Slicing a valley into transverse oscillators

A particle in two dimensions has H = −∇² + V with V = x⁴/2 + (2x² + 1)²(y − x²/4)² (ħ²/2m = 1). E₀ is its lowest energy. Bound E₀ from below by solving for y at fixed x, and from above by a trial state.

Bounds are rounded outwards (lower ones down, upper ones up). Gaps and percentages come from the rounded numbers as printed.

At fixed x the y oscillator has energy at least 2x² + 1. So E₀ is at least the lowest level of a particle on the line, for which now V = x⁴/2 + 2x² + 1. Its ground state is even, so work on x > 0. For real W(x), integrating ‖ψ′ + Wψ‖² by parts gives H = A†A + U, with A = d/dx + W and U = V + W′ − W² (W(0) = 0 leaves no boundary term). As A†A ≥ 0, E₀ ≥ inf U, and a number lies under U if the difference can be written with no negative term.

With W = ax, U = x⁴/2 + (2 − a²)x² + a + 1, and inf U is largest near a = 1.53. For W = 3x/2,
  W′ = 3/2 and W² = 9x²/4
  U = x⁴/2 − x²/4 + 5/2
  U − 79/32 = x⁴/2 − x²/4 + 1/32 = (1/2)(x² − 1/4)² ≥ 0
so E₀ ≥ 79/32 > 2.468.

With W = bx² + ax, U = (1/2 − b²)x⁴ − 2abx³ + (2 − a²)x² + 2bx + a + 1, and inf U is largest near a = 1.52 and b = 0.121. For W = x²/6 + 3x/2,
  W′ = x/3 + 3/2 and W² = x⁴/36 + x³/2 + 9x²/4
  U = 17x⁴/36 − x³/2 − x²/4 + x/3 + 5/2
  U − 5/2 = 17x⁴/36 − x³/2 − x²/4 + x/3 = x(x − 1)²(17x/36 + 23/72) + (1/8)x(x − 1/3)² ≥ 0
so E₀ ≥ 5/2 = 2.5.

Upper bound, in the plane. Under ψ², let x and y − κx²/4 be independent Gaussians with variances α and β, and means 0. The Gaussian has ⟨H⟩ = 1/(4α) + 1/(4β) + ακ²/(16β) + 3α²/2 + β(12α² + 4α + 1) + (1 − κ)²(105α⁴/4 + 15α³/4 + 3α²/16), and α = 1/4, β = 1/3 and κ = 5/6 give E₀ ≤ 1 + 3/4 + 25/768 + 3/32 + 11/12 + 59/12288 = 34379/12288 < 2.798.

So 2.500 ≤ E₀ ≤ 2.798, a gap of 11% of the zero-point energy. Numerically (uncertified) E₀ ≈ 2.6778. On the same scale the lower bounds 2.468 and 2.500 miss it by 7.8% and 6.6%, and the upper by 4.5%. The problem on the line has its level near 2.5652, so slicing causes 63% of the best lower bound's miss.